Bounds on LiHe₂⁵⁺ (line, R = 2 bohr) carried over from other molecules

Two electrons move in the continuum around fixed nuclei: Li, He(1) and He(2) lie on a line in that order, with spacing R, where R = 2. In atomic units Ĥ = h₁ + h₂ + 1/r₁₂, with h = −∇²/2 − 3/r_Li − 2/r_He(1) − 2/r_He(2). Energies omit the nuclear repulsion, 4/2 + 6/2 + 6/4 = 6.5. The point group is C∞v, of whose rotations about the z axis only multiples of 45° are used to sort the states. How well do certified results for other charges and sizes bound the energy E of its lowest singlet and triplet, with no new integral?

Bounds are rounded outwards (lower ones down, upper ones up), with L/κ and its weighted sum rounded down. Percentages come from the printed numbers.

Let another molecule have the certified lower bound L, and fit on some of these centres when enlarged κ times. Scaling gives κT − ΣZ/r + 1/r₁₂ ≥ L/κ with its charges Z, where T is the kinetic energy. From a library of solved molecules of comparable charge and size, a linear program picks some, with weights w that use no more repulsion than Ĥ has (Σw ≤ 1), and leave a share t = 1 − Σwκ ≥ 0 of T. If charges totalling z are still missing, they and tT are bounded like a hydrogenic atom, which costs z²/t for singlets and 5z²/(8t) for triplets. Then E is at least Σ wL/κ less that cost. Each row names a molecule, its charges and the centres that it is put on, and κ is the first two centres' distance here over that in the molecule (rounded up if irrational).

singlets of diatomics | L | κ | Z at Li | Z at He(1) | Z at He(2) | L/κ | w
Be₂⁶⁺ (4, 4) on Li, He(1) | −18.805 | 2/2.5 = 0.8 | 4 | 4 | 0 | −23.507 | 0.375
Be₂⁶⁺ (4, 4) on Li, He(2) | −18.805 | 4/2.5 = 1.6 | 4 | 0 | 4 | −11.754 | 0.375
Be₂⁶⁺ (4, 4) on He(1), He(2) | −18.805 | 2/2.5 = 0.8 | 0 | 4 | 4 | −23.507 | 0.125
weighted sum |  | 1 | 3 | 2 | 2 | −16.1613 | 0.875

No charge is missing, so E ≥ −16.1613.

singlets of up to three centres | L | κ | Z at Li | Z at He(1) | Z at He(2) | L/κ | w
BeLiHe⁷⁺ (4, 2, 3) on Li, He(1), He(2) | −18.381 | 2/1.5 = 4/3 | 4 | 2 | 3 | −13.786 | 5/14
BeLiHe⁷⁺ (4, 3, 2) on Li, He(1), He(2) | −19.174 | 2/1.5 = 4/3 | 4 | 3 | 2 | −14.381 | 3/28
Be₂Li⁹⁺ (4, 3, 4) on Li, He(1), He(2) | −23.817 | 2/1.25 = 1.6 | 4 | 3 | 4 | −14.886 | 5/28
Li₂⁴⁺ (3, 3) on Li, He(1) | −10.670 | 2/3 = 2/3 | 3 | 3 | 0 | −16.005 | 1/7
weighted sum |  | 1 | 3 | 2 | 2 | −11.4091 | 11/14

No charge is missing, so E ≥ −11.4091. From above, the library's best singlet trial function for this shape, that of LiHeH⁴⁺ (3, 2, 1) on Li, He(1), He(2), with κ = 1, has T ≤ 6.992, 1/r₁₂ ≤ 1.458 and Σ1/r ≥ 5.152 at Li, 1.157 at He(1) and 0.525 at He(2), so E ≤ 6.992 + (1.458 − 3·5.152 − 2·1.157 − 2·0.525) ≤ −10.370.

triplets of diatomics | L | κ | Z at Li | Z at He(1) | Z at He(2) | L/κ | w
BeLi⁵⁺ (4, 3) on Li, He(1) | −14.909 | 2/2.5 = 0.8 | 4 | 3 | 0 | −18.637 | 11/24
BeLi⁵⁺ (4, 3) on He(2), He(1) | −14.909 | 2/2.5 = 0.8 | 0 | 3 | 4 | −18.637 | 5/24
Be₂⁶⁺ (4, 4) on Li, He(2) | −18.805 | 4/2.5 = 1.6 | 4 | 0 | 4 | −11.754 | 7/24
weighted sum |  | 1 | 3 | 2 | 2 | −15.8530 | 23/24

No charge is missing, so E ≥ −15.8530.

triplets of up to three centres | L | κ | Z at Li | Z at He(1) | Z at He(2) | L/κ | w
BeHeH⁵⁺ (4, 1, 2) on Li, He(1), He(2) | −12.305 | 2/2 = 1 | 4 | 1 | 2 | −12.305 | 0.25
Be₂Li⁹⁺ (4, 3, 4) on Li, He(1), He(2) | −23.803 | 2/1.25 = 1.6 | 4 | 3 | 4 | −14.877 | 0.1875
Be₂Li⁹⁺ (4, 4, 3) on Li, He(1), He(2) | −25.213 | 2/1.25 = 1.6 | 4 | 4 | 3 | −15.759 | 0.25
BeLi⁵⁺ (4, 3) on Li, He(1) | −14.909 | 2/2.5 = 0.8 | 4 | 3 | 0 | −18.637 | 0.0625
weighted sum |  | 1 | 3 | 2 | 2 | −10.9703 | 0.75

No charge is missing, so E ≥ −10.9703. From above, the library's best triplet trial function for this shape, that of LiHeH⁴⁺ (3, 2, 1) on Li, He(1), He(2), with κ = 1, has T ≤ 6.634, 1/r₁₂ ≤ 0.508 and Σ1/r ≥ 3.521 at Li, 2.531 at He(1) and 0.749 at He(2), so E ≤ 6.634 + (0.508 − 3·3.521 − 2·2.531 − 2·0.749) ≤ −9.981.

Solving this system directly shows the losses. In brackets is each bound's distance from the direct upper bound, relative to the ionization energy (the ion's ground energy, from a separate trial function, less this level's upper bound: −6.015 + 10.386 = 4.371 for ¹Σ⁺, −6.015 + 10.023 = 4.008 for ³Σ⁺):

spin | direct enclosure | direct, without electron repulsion | carried lower bounds | carried upper bound
singlet | [−10.386253, −10.386112] | −12.032 (38%) | −16.1613 (132%), −11.4091 (23%) | −10.370 (0.37%)
triplet | [−10.023368, −10.023221] | −10.514 (12%) | −15.8530 (145%), −10.9703 (24%) | −9.981 (1.1%)